Band bottom of a centred rectangular array of quantum dots with plane group c2mm

A particle in the infinite continuum has H = −∇²/(4π²) + V. The cell is spanned by perpendicular vectors of lengths 1 and 1.5, with the extra translation (1/2, 1/2). With centres in fractional coordinates, V = −0.2 in a disc of radius 0.25 centred at (0, 1/2); and V = 0 elsewhere. Bound its least energy E₀.

Bounds are rounded outwards (lower ones down, upper ones up), and each term in a sum's upper bound is rounded up. Percentage widths come from the printed numbers.

The discs fill f = 2×π×0.25²/1.5 ≈ 0.2617994 of the cell. So ⟨V⟩ ≈ −0.0523599, its variance is σ² ≈ 0.007730, and −0.2 ≤ E₀ ≤ −0.05235. Wave vectors are listed in the reciprocal basis, so exp(2πi G·r) is periodic for integers G = (h, j) with h + j even, and |G|² = h² + (4/9)j². The ground state is periodic, and every wave but the constant has kinetic energy t = |G|² ≥ 13/9. Temple's bound is ⟨V⟩ − σ²/(13/9 − 0.2 − ⟨V⟩) ≥ −0.05833. Capping all those t at 13/9 lowers H to 13/9 + V minus 13/9 times the projector on the constant. So E is a lower bound if 13/9 + V − E is positive, with harmonic mean at least 13/9. At E = −0.05807 that mean is 1/(0.2617994/(13/9 − 0.14193) + 0.7382006/(13/9 + 0.05807)) ≈ 1.444449.

The Fourier coefficients are V(G) = V f F S, where F = 2J₁(x)/x at x = 2π|G| × radius, and S is the mean of exp(−2πi G·r) over the centres. Let w sum |V(G)|² over a set of equivalent G, so that by Parseval the w total σ². Off the constant, H ≥ t − 0.2, so by the Schur complement any E below 56/45 with Σ w/(t − 0.2 − E) ≤ ⟨V⟩ − E is a lower bound. Try E = −0.05677, with F and w calculated from unrounded values:

G | count | t | x | F | S | w | w/(t − 0.14323) ≤
(1, 1) | 4 | 13/9 | 1.89 | 0.616 | −1 | 0.004161 | 0.003198
(0, 2) | 2 | 16/9 | 2.09 | 0.543 | 1 | 0.001618 | 0.000990
(2, 0) | 2 | 4 | 3.14 | 0.181 | 1 | 0.000180 | 0.000047
(1, 3) | 4 | 5 | 3.51 | 0.075 | −1 | 6.21×10⁻⁵ | 0.000013
(2, 2) | 4 | 52/9 | 3.78 | 0.012 | 1 | 1.59×10⁻⁶ | 0.000001
(0, 4) | 2 | 64/9 | 4.19 | −0.064 | 1 | 2.27×10⁻⁵ | 0.000004
(3, 1) | 4 | 85/9 | 4.83 | −0.126 | −1 | 0.000173 | 0.000019
(2, 4) | 4 | 100/9 | 5.24 | −0.132 | 1 | 0.000190 | 0.000018

The remaining 0.001322, or 17% of σ², has t ≥ 109/9 and adds at most 0.000111. The total, 0.004401, is under ⟨V⟩ − E ≥ 0.004410, so E₀ ≥ −0.05677, which beats −0.05807.

In real space, cut out a disc of radius 0.45 around each dot, with a free (Neumann) wall, which can only lower the energy. These don't overlap, and H ≥ 0 between them. At E = −0.06557 the radial solution J₀(qr) has q ≈ 2.3037, no node, and u′/u ≈ −0.6925 at r = 0.25. The outer solution, with decay rate 1.6089 and no slope at the wall, has the lower value −0.6928 there. Joined, they make a positive u with Hu ≥ Eu, so E₀ ≥ −0.06557, which is no better than −0.05677.

Now keep all waves below t = Λ, and write [g] for a function's matrix in them. Schur's bound subtracts ([V²] − [V]²)/(Λ − 0.2 − E) from [V]. Capping the kinetic energy at Λ replaces [V] by [1/(Λ + V − E)]⁻¹ − Λ + E, since a positive g is at least [1/g]⁻¹. Either way, E is a lower bound if t plus that matrix has no eigenvalue below E.

waves | Λ | Ritz (upper) | Schur | capped | width/(⟨V⟩ − E₀) | time
1 | 13/9 | −0.0523 | −0.0583 | −0.0581 | 140% | 3 ms
7 | 4 | −0.05632 | −0.05689 | −0.05687 | 13% | 4 ms
23 | 100/9 | −0.05642 | −0.05658 | −0.05657 | 3.6% | 5 ms
69 | 277/9 | −0.056479 | −0.056508 | −0.056508 | 0.70% | 12 ms
201 | 85 | −0.0564881 | −0.0564941 | −0.0564941 | 0.15% | 60 ms
597 | 256 | −0.0564898 | −0.0564910 | −0.0564910 | 0.029% | 0.7 s

So −0.0564910 ≤ E₀ ≤ −0.0564898. From 69 waves on, the width falls about as Λ^−1.5. The Ritz state has kinetic energy 0.0043, and 30% of its weight in the discs, which fill 26%.

Second-order perturbation theory has Σw/t ≈ 0.002881 + 0.000910 + 0.000045 + 0.000012 + 3×10⁻⁷ + 0.000003 + 0.000018 + 0.000017, plus at most 0.000110. Its energy, in [−0.05636, −0.05624], is provably too high.

At other strengths:

V scaled by | ⟨V⟩ | capped, one wave | E₀ from 201 waves
−1 | 0.05236 | 0.04735 | [0.048622, 0.048628]
0.25 | −0.01309 | −0.01343 | [−0.013340, −0.013338]
1 | −0.05236 | −0.05807 | [−0.0564941, −0.0564881]
4 | −0.20944 | −0.31524 | [−0.28424, −0.28413]